Classical spins with off-diagonal terms on the pyrochlore lattice, with J₁, Γ₁, J₂ and J₃

The infinite pyrochlore lattice has sites (0,0,0), (1,1,0), (1,0,1), (0,1,1), repeated with periods (2,2,0), (2,0,2) and (0,2,2), with metric R² = x² + y² + z². Each site has a classical unit vector S in three dimensions, and each pair of class 1 has the energy J₁ S·S′ − Γ₁ n_αn_β(S_αS′_β + S_βS′_α), each pair of class 2 has the energy J₂ S·S′ and each pair of class 3 has the energy J₃ S·S′. For the separation (x, y, z) from S to S′, n is the shortest integer vector along it, and α, β are the axes on which n is not zero.

class | R² | example | pairs per site
1 | 2 | (0,0,0) to (1,1,0) | 3
2 | 6 | (0,0,0) to (2,−1,1) | 6
3 | 8 | (0,0,0) to (−2,2,0), no site at its midpoint | 3

Bound the ground-state energy per site, E₀, for (J₁, Γ₁, J₂, J₃) = (5, 1, −1, 1), (−4, −6, −3, −2), (3, −6, 2, −1) and (5, 3, 2, 1).

Decimal bounds are rounded outwards (lower ones down, upper ones up). Gaps come from the printed bounds.

The Luttinger–Tisza method relaxes |S| = 1 on every site to ⟨|S|²⟩ = 1 on average. The energy is then a quadratic form in Fourier modes, so E₀ ≥ min λ(k), where λ is the lowest eigenvalue of Λ = ½ Σ M e^(ik·r), summed over the separations r from one sublattice to another, with M the matrix of a bond S·MS′. Here k·r = ux + vy + wz, and the sublattices are those of (0,0,0), (0,1,1), (1,0,1) and (1,1,0). The nonzero upper entries are
Λ(1x,1x) = Λ(1y,1y) = Λ(1z,1z) = J₃(cos(2u−2w) + cos(2u−2v) + cos(2v−2w))
Λ(1x,2x) = Λ(1y,2y) = Λ(1z,2z) = J₁ cos(v+w) + J₂(cos(2u+v−w) + cos(2u−v+w))
Λ(1x,3x) = Λ(1y,3y) = Λ(1z,3z) = J₁ cos(u+w) + J₂(cos(u+2v−w) + cos(u−2v−w))
Λ(1x,3z) = Λ(1z,3x) = −Γ₁ cos(u+w)
Λ(1x,4x) = Λ(1y,4y) = Λ(1z,4z) = J₁ cos(u+v) + J₂(cos(u−v+2w) + cos(u−v−2w))
Λ(1x,4y) = Λ(1y,4x) = −Γ₁ cos(u+v)
Λ(1y,2z) = Λ(1z,2y) = −Γ₁ cos(v+w)
Λ(2x,2x) = Λ(2y,2y) = Λ(2z,2z) = J₃(cos(2u+2v) + cos(2u+2w) + cos(2v−2w))
Λ(2x,3x) = Λ(2y,3y) = Λ(2z,3z) = J₁ cos(u−v) + J₂(cos(u+v+2w) + cos(u+v−2w))
Λ(2x,3y) = Λ(2y,3x) = Γ₁ cos(u−v)
Λ(2x,4x) = Λ(2y,4y) = Λ(2z,4z) = J₁ cos(u−w) + J₂(cos(u+2v+w) + cos(u−2v+w))
Λ(2x,4z) = Λ(2z,4x) = Γ₁ cos(u−w)
Λ(3x,3x) = Λ(3y,3y) = Λ(3z,3z) = J₃(cos(2u+2v) + cos(2u−2w) + cos(2v+2w))
Λ(3x,4x) = Λ(3y,4y) = Λ(3z,4z) = J₁ cos(v−w) + J₂(cos(2u+v+w) + cos(2u−v−w))
Λ(3y,4z) = Λ(3z,4y) = Γ₁ cos(v−w)
Λ(4x,4x) = Λ(4y,4y) = Λ(4z,4z) = J₃(cos(2u+2w) + cos(2u−2v) + cos(2v+2w))

Symmetric points of the zone, with some exact eigenvalues, are:
k₁ = (0°, 0°, 0°): 3J₃ − J₁ − Γ₁ − 2J₂ (×5), 2Γ₁ + 3J₃ − J₁ − 2J₂, and six more
k₂ = (90°, 0°, 0°): J₁ − Γ₁ − 2J₂ − J₃ (×2), J₁ − 2J₂ − J₃ (×2), J₁ + Γ₁ − 2J₂ − J₃ (×2), 2J₂ − J₁ − Γ₁ − J₃ (×2), 2J₂ − J₁ − J₃ (×2), Γ₁ + 2J₂ − J₁ − J₃ (×2)
k₃ = (90°, 45°, 0°): J₁ − Γ₁ − 2J₂ − J₃ (×2), J₁ − 2J₂ − J₃ (×2), J₁ + Γ₁ − 2J₂ − J₃ (×2), 2J₂ − J₁ − Γ₁ − J₃ (×2), 2J₂ − J₁ − J₃ (×2), Γ₁ + 2J₂ − J₁ − J₃ (×2)
k₄ = (45°, 45°, 45°): −J₁ − Γ₁ − J₃ (×3), 3J₃ (×3), and six more

For (5, 1, −1, 1), the largest singular value of M is 6 in class 1, 1 in class 2 and 1 in class 3, so term by term E₀ ≥ −3·6 − 6·1 − 3·1 = −27.
In floating point, λ = −1, −9, −9, −7 at the symmetric points. The least found is −9, at k₂ and k₃. A grid of N steps along each reciprocal period misses at most B(2π/N)²/8, where B sums bounds on Λ's second derivatives in those phases. With B = 18, the grids N = 8, 64, 128 (refined only where needed, in interval arithmetic) each have the least λ = −9, and so prove E₀ ≥ −10.4, −9.022, −9.0055, in 20 s.
Coplanar spins with periods (2,0,2), (2,0,−2), (0,4,0), pointing along [−1,0,1] at (0,0,0), (3,2,1); [−1,0,−1] at (1,1,0), (2,3,1); [1,0,−1] at (1,0,1), (2,2,0); [1,0,1] at (0,1,1), (3,3,0), have energies per site, coupling by coupling, of (−5, −1, −2, −1) and E = −9. So −9.0055 ≤ E₀ ≤ −9. Relative to the size of the upper bound, the gaps were 200% (terms) and 0.061% (Luttinger–Tisza, all from the grid and rounding).

For (−4, −6, −3, −2), the largest singular value of M is 10 in class 1, 3 in class 2 and 2 in class 3, so term by term E₀ ≥ −3·10 − 6·3 − 3·2 = −54.
Here λ = −38, −6, −6, −14.7446 at the symmetric points. The least found is −38, at k₁. With B = 42, the grids N = 8, 64, 8192 each have the least λ = −38, and so prove E₀ ≥ −41.3, −38.051, −38.0001, in 1 s.
Noncoplanar spins with periods (2,2,0), (2,0,2), (0,2,2), pointing along [−108,−108,649] at (0,0,0); [108,108,649] at (1,1,0); [−108,108,649] at (1,0,1); [108,−108,649] at (0,1,1), have energies (−11.160352, −4.099116, −16.740528, −6) and E ≤ −37.9999. So −38.0001 ≤ E₀ ≤ −37.9999. The gaps were 42% (terms) and 0.00053% (Luttinger–Tisza, all from the grid and rounding).

For (3, −6, 2, −1), the largest singular value of M is 9 in class 1, 2 in class 2 and 1 in class 3, so term by term E₀ ≥ −3·9 − 6·2 − 3·1 = −42.
Here λ = −22, −6, −6, −12.6847 at the symmetric points. The least found is −22, at k₁. With B = 111/4, the grids N = 8, 64, 8192 each have the least λ = −22, and so prove E₀ ≥ −24.2, −22.034, −22.0001, in 2 s.
Noncoplanar spins with periods (2,2,0), (2,0,2), (0,2,2), pointing along [−1,−1,−1] at (0,0,0); [1,1,−1] at (1,1,0); [1,−1,1] at (1,0,1); [−1,1,1] at (0,1,1), have energies (−3, −12, −4, −3) and E = −22. So −22.0001 ≤ E₀ ≤ −22. The gaps were 91% (terms) and 0.00045% (Luttinger–Tisza, all from the grid and rounding).

For (5, 3, 2, 1), the largest singular value of M is 8 in class 1, 2 in class 2 and 1 in class 3, so term by term E₀ ≥ −3·8 − 6·2 − 3·1 = −39.
Here λ = −9, −5, −5, −9 at the symmetric points. The least found is −19/2, at k = (30°, 30°, 0°). With B = 27, the grids N = 8, 64, 8192 have the least λ = −9.4142, −9.4984, −19/2, and so prove E₀ ≥ −11.5, −9.531, −9.5001, in 40 s. The eigenvector there would need |S|² = (0, 2, 2, 0) on the sublattices.
Coplanar spins with periods (2,2,0), (2,0,2), (0,2,2), pointing along [0,−1,1] at (0,0,0); [0,−1,−1] at (1,1,0); [0,1,1] at (1,0,1); [0,1,−1] at (0,1,1), have energies (−5, −3, −4, 3) and E = −9. So −9.5001 ≤ E₀ ≤ −9. The gaps were 333% (terms) and 5.6% (Luttinger–Tisza).